Spectral gap of a quantum graph with 14 vertices and 21 wires

The wires are AB, BC, BL, CG, DE, DI, EI, FI, GK, HK, IJ, KN of length 1; AC, AD, AJ, CE, EF, FG, FH, FJ, HM of length 2. The Hamiltonian is −d²/dx², with ψ continuous and outgoing slopes that add up to zero at each vertex, so λ₁ = 0. Bound the gap λ₂. Then enclose the next levels.

Bounds are rounded outwards (lower ones down, upper ones up). Percentages and ratios come from the printed bounds.

Cutting BL, HM or KN disconnects the graph, so rearrangement compares it only with an interval of the same length 30 (Nicaise): λ₂ ≥ π²/900 ≥ 0.0109.

From above, take ψ linear on each wire, with A = −4, B = −4, C = −2, D = −3, E = −2, F = 0, G = 2, H = 8, I = −2, J = −2, K = 6, L = −4, M = 12, N = 7.

wire | ℓ | ∫ψ′² | ∫ψ | ∫ψ²
AB | 1 | 0 | −4 | 16
AC | 2 | 2 | −6 | 56/3
AD | 2 | 1/2 | −7 | 74/3
AJ | 2 | 2 | −6 | 56/3
BC | 1 | 4 | −3 | 28/3
BL | 1 | 0 | −4 | 16
CE | 2 | 0 | −4 | 8
CG | 1 | 16 | 0 | 4/3
DE | 1 | 1 | −5/2 | 19/3
DI | 1 | 1 | −5/2 | 19/3
EF | 2 | 2 | −2 | 8/3
EI | 1 | 0 | −2 | 4
FG | 2 | 2 | 2 | 8/3
FH | 2 | 32 | 8 | 128/3
FI | 1 | 4 | −1 | 4/3
FJ | 2 | 2 | −2 | 8/3
GK | 1 | 16 | 4 | 52/3
HK | 1 | 4 | 7 | 148/3
HM | 2 | 8 | 20 | 608/3
IJ | 1 | 0 | −2 | 4
KN | 1 | 1 | 13/2 | 127/3
all | 30 | 195/2 | −1/2 | 497

With its mean removed, λ₂ ≤ (195/2)/(497 − (−1/2)²/30) = 11700/59639 ≤ 0.1962.

On all such functions, ∫ψ′² − 0.18∫ψ² has the diagonal (2.08, 2.82, 2.64, 2.26, 2.64, 2.46, 2.26, 1.7, 3.76, 1.7, 2.82, 0.94, 0.38, 0.94) and the off-diagonals −1.03 for ℓ = 1 and −0.56 for ℓ = 2. Of its pivots 2.08, 2.31, 1.75, 2.02, 1.83, 2.29, 1.33, 1.54, 0.010, −457, 1.93, 0.525, 0.130, 0.114, one is negative, so these functions' gap exceeds 0.18. The rest of a general ψ vanishes at the vertices, adds its energy without a cross term, and costs at least π²/4. By Cauchy–Schwarz, 1/λ₂ ≤ 1/0.18 + 4/π², so λ₂ ≥ 0.1677. Dividing the wires into equal elements, the same two arguments give:

length | nodes | lower | upper | width/upper | time
1 | 23 | 0.1832 | 0.1868 | 1.9% | 2 ms
1/2 | 53 | 0.18377 | 0.18464 | 0.47% | 4 ms
1/4 | 113 | 0.18388 | 0.18411 | 0.12% | 10 ms
1/8 | 233 | 0.183918 | 0.183972 | 0.029% | 50 ms

On a wire of length ℓ, a solution of energy k² is fixed by its end values, which allows an exact count. The number of levels below k² is Σ⌊kℓ/π⌋ plus the number of negative Gaussian pivots of the vertex matrix with diagonal Σ cot kℓ and off-diagonals −1/sin kℓ.

Here every kℓ is below π, so only the pivots count.

k | pivots, A to N | count
0.42886 | 4.78, 5.35, 3.98, 4.65, 4.15, 5.23, 2.95, 3.52, −0.724, 42.2, 4.39, 1.17, 0.247, 0.00020 | 1
0.42887 | 4.78, 5.35, 3.98, 4.65, 4.15, 5.23, 2.95, 3.52, −0.724, 42.1, 4.39, 1.17, 0.247, −4.7×10⁻⁵ | 2

The count alone gives 0.1839208 ≤ λ₂ ≤ 0.1839295, and its lower bound is 17 times the first one.

The same count encloses the next levels, here beside Friedlander's lower bound (nπ/60)² and the levels ((n − 1)π/30)² of an interval, which are no bound in general.

n | Friedlander | interval | lower | upper
3 | 0.0246 | 0.0439 | 0.3729 | 0.3730
4 | 0.0438 | 0.0987 | 0.5610 | 0.5611
5 | 0.0685 | 0.175 | 0.7745 | 0.7746
6 | 0.0986 | 0.274 | 0.9200 | 0.9201
7 | 0.134 | 0.395 | 1.198 | 1.199
8 | 0.175 | 0.537 | 1.313 | 1.314
9 | 0.222 | 0.702 | 1.490 | 1.491
10 | 0.274 | 0.888 | 1.879 | 1.880
11 | 0.331 | 1.10 | 2.152 | 2.153
12 | 0.394 | 1.33 | 2.467 | 2.468